Order of two Bloch levels at Γ in a tetragonal lattice with space group P4₂/mbc

A particle in the infinite continuum has H = −∇² + V, with

V = −2.5 C₁ + 0.8 C₂ − C₃
C₁ = cos x cos y
C₂ = sin 2x sin y − sin x sin 2y
C₃ = sin 2x sin y cos z + sin x sin 2y cos z

The coordinates are the phases bᵢ·r of the cell's reciprocal basis, so ∇² = ∂x² + ∂y² + 0.75∂z², with energies in units of ħ²b₁²/2m. Reciprocal vectors G = (h, j, l) have integer entries, and |G|² = h² + j² + 0.75l².

At Bloch vector k = (0, 0, 0), sector A is even under (x, y, z) → (−x + π, y + π, z), and odd under (−y + π, −x + π, z + π) and (x, y, −z). Sector B is even under (−x + π, y + π, z) and (x, y, −z), and odd under (−y + π, −x + π, z + π). Bound their lowest levels, E_A and E_B, and Δ = E_B − E_A.

Bounds are rounded outwards (lower ones down, upper ones up). Percentages, and bounds on Δ for this V, come from the printed numbers.

Term by term V ≥ −(2.5×1 + 0.8×2 + 1×2) = −6.1, and subdividing the cell proves V ≥ v = −2.78.

Sector A has symmetrized waves of kinetic energy 0.75, 2.75, 4.75, …, of which eight are needed.

function | kinetic energy t | mean square
f₁ = sin z | 0.75 | 1/2
f₂ = cos x cos y sin z | 2.75 | 1/8
f₃ = cos 2x sin z + cos 2y sin z | 4.75 | 1/2
f₄ = sin 2x sin y sin z − sin x sin 2y sin z | 5.75 | 1/4
f₅ = sin 2x sin y sin 2z + sin x sin 2y sin 2z | 8 | 1/4
f₆ = cos 2x cos 2y sin z | 8.75 | 1/8
f₇ = sin 3x sin 2y sin z − sin 2x sin 3y sin z | 13.75 | 1/4
f₈ = sin 3x sin 2y sin 2z + sin 2x sin 3y sin 2z | 16 | 1/4

C₁f₁ = f₂
C₂f₁ = f₄
C₃f₁ = (1/2) f₅
Vf₁ = −2.5 f₂ + 0.8 f₄ − 0.5 f₅
C₁f₂ = (1/4) f₁ + (1/4) f₃ + (1/4) f₆
C₂f₂ = −(1/4) f₄ + (1/4) f₇
C₃f₂ = (1/8) f₅ + (1/8) f₈
Vf₂ = −0.625 f₁ − 0.625 f₃ − 0.2 f₄ − 0.125 f₅ − 0.625 f₆ + 0.2 f₇ − 0.125 f₈

So f₁ has energy θ = 0.75, and squared couplings (after normalization) w₂ = 2.5²/4 = 1.5625, w₄ = 0.8²/2 = 0.32 and w₅ = 0.5²/2 = 0.125. Orthogonal to f₁ and f₂, H ≥ t + v ≥ 4.75 − 2.78 = 1.97. So E = −0.12 is a lower bound if the Schur complement of H − E on f₁ and f₂ is nonnegative. Each other function lowers that by at most the product of its couplings over t + v − E, which leaves 1/2 × [[a, b], [b, c]], with
a = 0.87 − 0.32/3.09 − 0.125/5.34 ≥ 0.743
c = 0.7175 − 0.390625/2.09 − 0.02/3.09 − 0.0078125/5.34 − (25/256)/6.09 − 0.02/11.09 − 0.0078125/13.34 ≥ 0.504
|b| = |−0.625 + 0.08/3.09 − 0.03125/5.34| ≤ 0.605
As a > 0 and ac ≥ b², E_A ≥ −0.12. From above, f₁ + u f₂ has energy (0.75 − 1.25 u + 0.6875 u²)/(1 + 0.25 u²), and u = 0.96 gives E_A ≤ 0.15.

Sector B starts at t = 0.75, 2.75, 4, …, of which ten are needed.

function | t | mean square
g₁ = cos z | 0.75 | 1/2
g₂ = cos x cos y cos z | 2.75 | 1/8
g₃ = cos 2x cos z + cos 2y cos z | 4.75 | 1/2
g₄ = sin 2x sin y + sin x sin 2y | 5 | 1/2
g₅ = sin 2x sin y cos z − sin x sin 2y cos z | 5.75 | 1/4
g₆ = sin 2x sin y cos 2z + sin x sin 2y cos 2z | 8 | 1/4
g₇ = cos 2x cos 2y cos z | 8.75 | 1/8
g₈ = sin 3x sin 2y + sin 2x sin 3y | 13 | 1/2
g₉ = sin 3x sin 2y cos z − sin 2x sin 3y cos z | 13.75 | 1/4
g₁₀ = sin 3x sin 2y cos 2z + sin 2x sin 3y cos 2z | 16 | 1/4

C₁g₁ = g₂
C₂g₁ = g₅
C₃g₁ = (1/2) g₄ + (1/2) g₆
Vg₁ = −2.5 g₂ − 0.5 g₄ + 0.8 g₅ − 0.5 g₆
C₁g₂ = (1/4) g₁ + (1/4) g₃ + (1/4) g₇
C₂g₂ = −(1/4) g₅ + (1/4) g₉
C₃g₂ = (1/8) g₄ + (1/8) g₆ + (1/8) g₈ + (1/8) g₁₀
Vg₂ = −0.625 g₁ − 0.625 g₃ − 0.125 g₄ − 0.2 g₅ − 0.125 g₆ − 0.625 g₇ − 0.125 g₈ + 0.2 g₉ − 0.125 g₁₀

Here θ = 0.75, and w₂ = 2.5²/4 = 1.5625, w₄ = 0.5² = 0.25, w₅ = 0.8²/2 = 0.32 and w₆ = 0.5²/2 = 0.125. Keeping g₁ and g₂, with E = −0.23 below 4 − 2.78:
a = 0.98 − 0.25/2.45 − 0.32/3.2 − 0.125/5.45 ≥ 0.755
c = 0.745 − 0.390625/2.2 − 0.015625/2.45 − 0.02/3.2 − 0.0078125/5.45 − (25/256)/6.2 − 0.015625/10.45 − 0.02/11.2 − 0.0078125/13.45 ≥ 0.533
|b| = |−0.625 − 0.0625/2.45 + 0.08/3.2 − 0.03125/5.45| ≤ 0.632
As a > 0 and ac ≥ b², E_B ≥ −0.23. From above, g₁ + u g₂ has energy (0.75 − 1.25 u + 0.6875 u²)/(1 + 0.25 u²), and u = 0.96 gives E_B ≤ 0.15.

So far −0.38 ≤ Δ ≤ 0.27, which leaves the order open. Now let P project on a sector's n functions of least kinetic energy, listed above or not. Ritz's upper bound ignores the rest. Schur's lower bound keeps the couplings to them, but lowers V to −2.78 among them. Aronszajn's lowers W = V + 2.78 ≥ 0 to WP(PWP)⁻¹PW, and also bounds the second level, which Temple's inequality needs.

sector | n | Ritz (upper) | Schur | Aronszajn | Temple | (upper − best lower)/splitting | time
A | 1 | 0.75 | −0.99 | −0.63 | −1.54 | 2081% | 4 ms
A | 3 | 0.081 | −0.001 | 0.003 | −0.086 | 118% | 3 ms
A | 7 | 0.045 | 0.025 | 0.026 | −0.009 | 29% | 3 ms
A | 17 | 0.03079 | 0.03055 | 0.03055 | 0.02923 | 0.36% | 4 ms
A | 40 | 0.0305915 | 0.0305824 | 0.0305826 | 0.0304990 | 0.013% | 6 ms
A | 88 | 0.03058321 | 0.03058319 | 0.03058319 | 0.03058306 | 3.0×10⁻⁵% | 16 ms
B | 1 | 0.75 | −1.02 | −0.64 | −4.06 | 2096% | 3 ms
B | 3 | 0.15 | −0.23 | −0.14 | −0.50 | 437% | 3 ms
B | 7 | 0.000 | −0.049 | −0.046 | −0.121 | 69% | 3 ms
B | 17 | −0.0326 | −0.0364 | −0.0363 | −0.0509 | 5.6% | 4 ms
B | 38 | −0.035666 | −0.035728 | −0.035726 | −0.036205 | 0.090% | 6 ms
B | 86 | −0.03572135 | −0.03572155 | −0.03572155 | −0.03572430 | 0.00030% | 16 ms

Hence −0.06630476 ≤ Δ ≤ −0.06630454, and B is lower. Among all the levels at this k (uncertified), E_A is band 4 and E_B is band 3.

First-order perturbation theory gives Δ = 0, missing the splitting. Second order gives 0.75 − 1.5625/2 − 0.32/5 − 0.125/7.25 ≈ −0.112491 for A, which is provably too low, by about 216% of |Δ|. For B it gives 0.75 − 1.5625/2 − 0.25/4.25 − 0.32/5 − 0.125/7.25 ≈ −0.171315, which is provably too low, by about 205% of |Δ|.

By Hellmann–Feynman, ⟨C⟩ is a level's slope in that term's amplitude. Every term has mean 0 in f₁ and g₁. The means in the converged states are uncertified, and the last column is proved.

term | mean in state A | in state B | Δ without the term
C₁ | 0.47 | 0.46 | [−0.0582, −0.0581]
C₂ | −0.05 | −0.05 | [−0.0658, −0.0657]
C₃ | 0.04 | 0.17 | [−0.000001, 0.000001]